A quantum dot of 19 unit cubes in four layers

Layer 1:
· · · · ·
· · · · ·
· · · A ·
· · · · ·

Layer 2:
· · · · ·
· B C D E
· F G H I
J K · · ·

Layer 3:
· L · · ·
· M N O ·
· P Q R ·
· · · · ·

Layer 4:
· · · · ·
· · · · ·
· · S · ·
· · · · ·

Layers are stacked along z, with x to the right and y up the page. Bound the lowest eigenvalue λ of the continuum −∇² in the union of A to S, with ψ = 0 on its surface. Then bound the probabilities of some well-occupied cubes.

Bounds, including those on probabilities, are rounded outwards (lower ones down, upper ones up). Gaps and the probabilities' ranges come from the printed bounds.

Enlarging the dot lowers λ, so the enclosing 5×4×4 box gives λ ≥ π²(1/25 + 1/16 + 1/16) ≥ 1.628. The ball of the same volume 19, with a radius just under 1.6554, lies lower too (Faber–Krahn), so λ ≥ π²/1.6554² ≥ 3.601. Along a wall-to-wall chord of length ℓ, the kinetic energy is at least π²/ℓ² per unit probability. Summed over the axis-parallel chords through a point, 1/ℓ² is 1/16 + 1/9 + 1/4 = 61/144 in B, F, G and H; 1/9 + 1/9 + 1/4 = 17/36 in M, P, Q and R; 1/16 + 1/4 + 1/4 = 9/16 in C and D; 1/9 + 1/4 + 1/4 = 11/18 in N and O; 1/16 + 1/4 + 1 = 21/16 in E and I; 1/9 + 1/4 + 1 = 49/36 in K; and no less in A, J, L and S. So λ ≥ 61π²/144 ≥ 4.180.

A plane section, which costs at least its own lowest level (certified separately), can replace two of the chords. Each cube then pays for its section and for the chord normal to it.

normal | sections and their lower bounds | a cheapest cube | λ ≥
x | BFKLMP 4.49; ADHOR, CGNQS 4.69; EI 12.33; J 19.73 | B: 4.49 + π²/16 | 5.10
y | AFGHIPQRS 3.10; BCDEMNO 3.49; JK 12.33; L 19.73 | F: 3.10 + π²/9 | 4.19
z | BCDEFGHIJK 3.04; LMNOPQR 3.47; A, S 19.73 | G: 3.04 + π²/9 | 4.13

The inscribed 3×2×2 box BCDFGHMNOPQR gives λ ≤ 11π²/18 ≤ 6.032. A better trial state mixes the normalized ground states of four boxes, each extended by zero: u₁ on BCDFGHMNOPQR (3×2×2, level 6.032), u₂ on BCDEFGHI (4×2×1, level 12.96), u₃ on AHR (1×1×3, level 20.84) and u₄ on GQS (1×1×3, level 20.84). Where they overlap, (∫uᵢuⱼ, ∫∇uᵢ·∇uⱼ) is (0.534, 2.97) for u₁u₂; (0.174, 0.812) for u₁u₃; (0.348, 1.63) for u₁u₄; (0.249, 1.05) for u₂u₃; (0.124, 0.521) for u₂u₄. These are rounded to the safe side, and ψ = 50u₁ + 2u₂ + u₃ + 2u₄ has ∫ψ² ≥ 2704.788 and ∫|∇ψ|² ≤ 16245.608, so λ ≤ 6.007.

Hersch's method gives each shared face its own number p, and adds p∫ψ² over that face to the energy on one side and −p∫ψ² on the other, which changes nothing in total. Each cube then separates into intervals with these Robin coefficients at their ends (∞ at walls), and λ is at least the lowest cube's level. The table gives each interval's two coefficients and its ground state, with rounded constants and coordinates measured within the cube, and adds up the exact levels, each rounded down.

cube | x ends: ground state | y | z | level ≥
A | (∞, ∞): sin(πx) | (∞, ∞): sin(πy) | (∞, −3.76): sinh(3.76z) | 9.86 + 9.86 − 14.11 = 5.61
B | (∞, −0.61): sin(1.04x) | (0.06, ∞): sin(1.61(1−y)) | (∞, −0.24): sin(1.40z) | 1.08 + 2.58 + 1.96 = 5.62
C | (0.61, 0.42): cos(0.970x − 0.56) | (−0.03, ∞): sin(1.55(1−y)) | (∞, −0.09): sin(1.51z) | 0.94 + 2.40 + 2.28 = 5.62
D | (−0.42, 2.54): sin(0.779(1−x) + 0.30) | (−0.21, ∞): sin(1.42(1−y)) | (∞, 0.28): sin(1.73z) | 0.60 + 2.02 + 2.99 = 5.61
E | (−2.54, ∞): sinh(2.51(1−x)) | (−0.19, ∞): sin(1.44(1−y)) | (∞, ∞): sin(πz) | −6.29 + 2.07 + 9.86 = 5.64
F | (∞, −0.4): sin(1.26x) | (3.28, −0.06): sin(1.18y + 0.34) | (∞, 0.1): sin(1.63z) | 1.59 + 1.38 + 2.66 = 5.63
G | (0.4, 0.24): cos(0.776x − 0.48) | (∞, 0.03): sin(1.59y) | (∞, 0.02): sin(1.58z) | 0.60 + 2.52 + 2.50 = 5.62
H | (−0.24, 2.68): sin(0.980(1−x) + 0.35) | (∞, 0.21): sin(1.69y) | (3.76, 0.16): sin(1.35z + 0.34) | 0.96 + 2.87 + 1.81 = 5.64
I | (−2.68, ∞): sinh(2.65(1−x)) | (∞, 0.19): sin(1.68y) | (∞, ∞): sin(πz) | −7.05 + 2.83 + 9.86 = 5.64
J | (∞, −3.76): sinh(3.76x) | (∞, ∞): sin(πy) | (∞, ∞): sin(πz) | −14.11 + 9.86 + 9.86 = 5.61
K | (3.76, ∞): sin(2.55(1−x)) | (∞, −3.28): sinh(3.27y) | (∞, ∞): sin(πz) | 6.48 − 10.70 + 9.86 = 5.64
L | (∞, ∞): sin(πx) | (−3.76, ∞): sinh(3.76(1−y)) | (∞, ∞): sin(πz) | 9.86 − 14.11 + 9.86 = 5.61
M | (∞, −0.49): sin(1.18x) | (−0.14, 3.76): sin(1.15(1−y) + 0.30) | (0.24, ∞): sin(1.71(1−z)) | 1.38 + 1.32 + 2.92 = 5.62
N | (0.49, 0.48): cos(0.947x − 0.48) | (−0.18, ∞): sin(1.45(1−y)) | (0.09, ∞): sin(1.63(1−z)) | 0.89 + 2.09 + 2.64 = 5.62
O | (−0.48, ∞): sin(1.19(1−x)) | (−0.05, ∞): sin(1.54(1−y)) | (−0.28, ∞): sin(1.37(1−z)) | 1.40 + 2.36 + 1.87 = 5.63
P | (∞, −0.78): sin(0.795x) | (∞, 0.14): sin(1.66y) | (−0.1, ∞): sin(1.50(1−z)) | 0.63 + 2.73 + 2.26 = 5.62
Q | (0.78, 0.67): cos(1.14x − 0.60) | (∞, 0.18): sin(1.68y) | (−0.02, 3.76): sin(1.24(1−z) + 0.32) | 1.28 + 2.81 + 1.52 = 5.61
R | (−0.67, ∞): sin(0.963(1−x)) | (∞, 0.05): sin(1.60y) | (−0.16, ∞): sin(1.46(1−z)) | 0.92 + 2.56 + 2.13 = 5.61
S | (∞, ∞): sin(πx) | (∞, ∞): sin(πy) | (−3.76, ∞): sinh(3.76(1−z)) | 9.86 + 9.86 − 14.11 = 5.61

Hence λ ≥ 5.61, set by A, D, J, L, Q, R and S, which beats the planes' 5.10. Subdividing tightens this. Each row below uses the optimal p on its grid for the lower bound, and Rayleigh–Ritz with piecewise triquadratic functions for the upper one. Graded parts grow as 1:3:5 from both ends.

parts per side | numbers p | functions | lower | upper | gap/upper | time
1 | 28 | 61 | 5.63 | 5.90 | 4.6% | 10 ms
2 equal | 340 | 803 | 5.69 | 5.84 | 2.6% | 80 ms
4 equal | 3184 | 7975 | 5.753 | 5.818 | 1.1% | 1.1 s
4 graded | 3184 | 7975 | 5.771 | 5.813 | 0.72% | 1.2 s
6 graded | 11268 | 28811 | 5.789 | 5.811 | 0.38% | 10 s

Add a potential ±v where the ground state has probability P. As a trial state it gives λ(±v) ≤ λ ± vP, so with λ ≤ 5.811, Hersch's lower bounds on λ(+v) and λ(−v) confine P.

place | v | λ(+v) ≥ | λ(−v) ≥ | proved range of P | best trial state
Q | 2 | 6.052 | 5.410 | 12.0% to 20.1% | 15.7%
G | 2 | 6.027 | 5.451 | 10.8% to 18.0% | 14.4%
C | 2 | 6.018 | 5.461 | 10.3% to 17.5% | 14.0%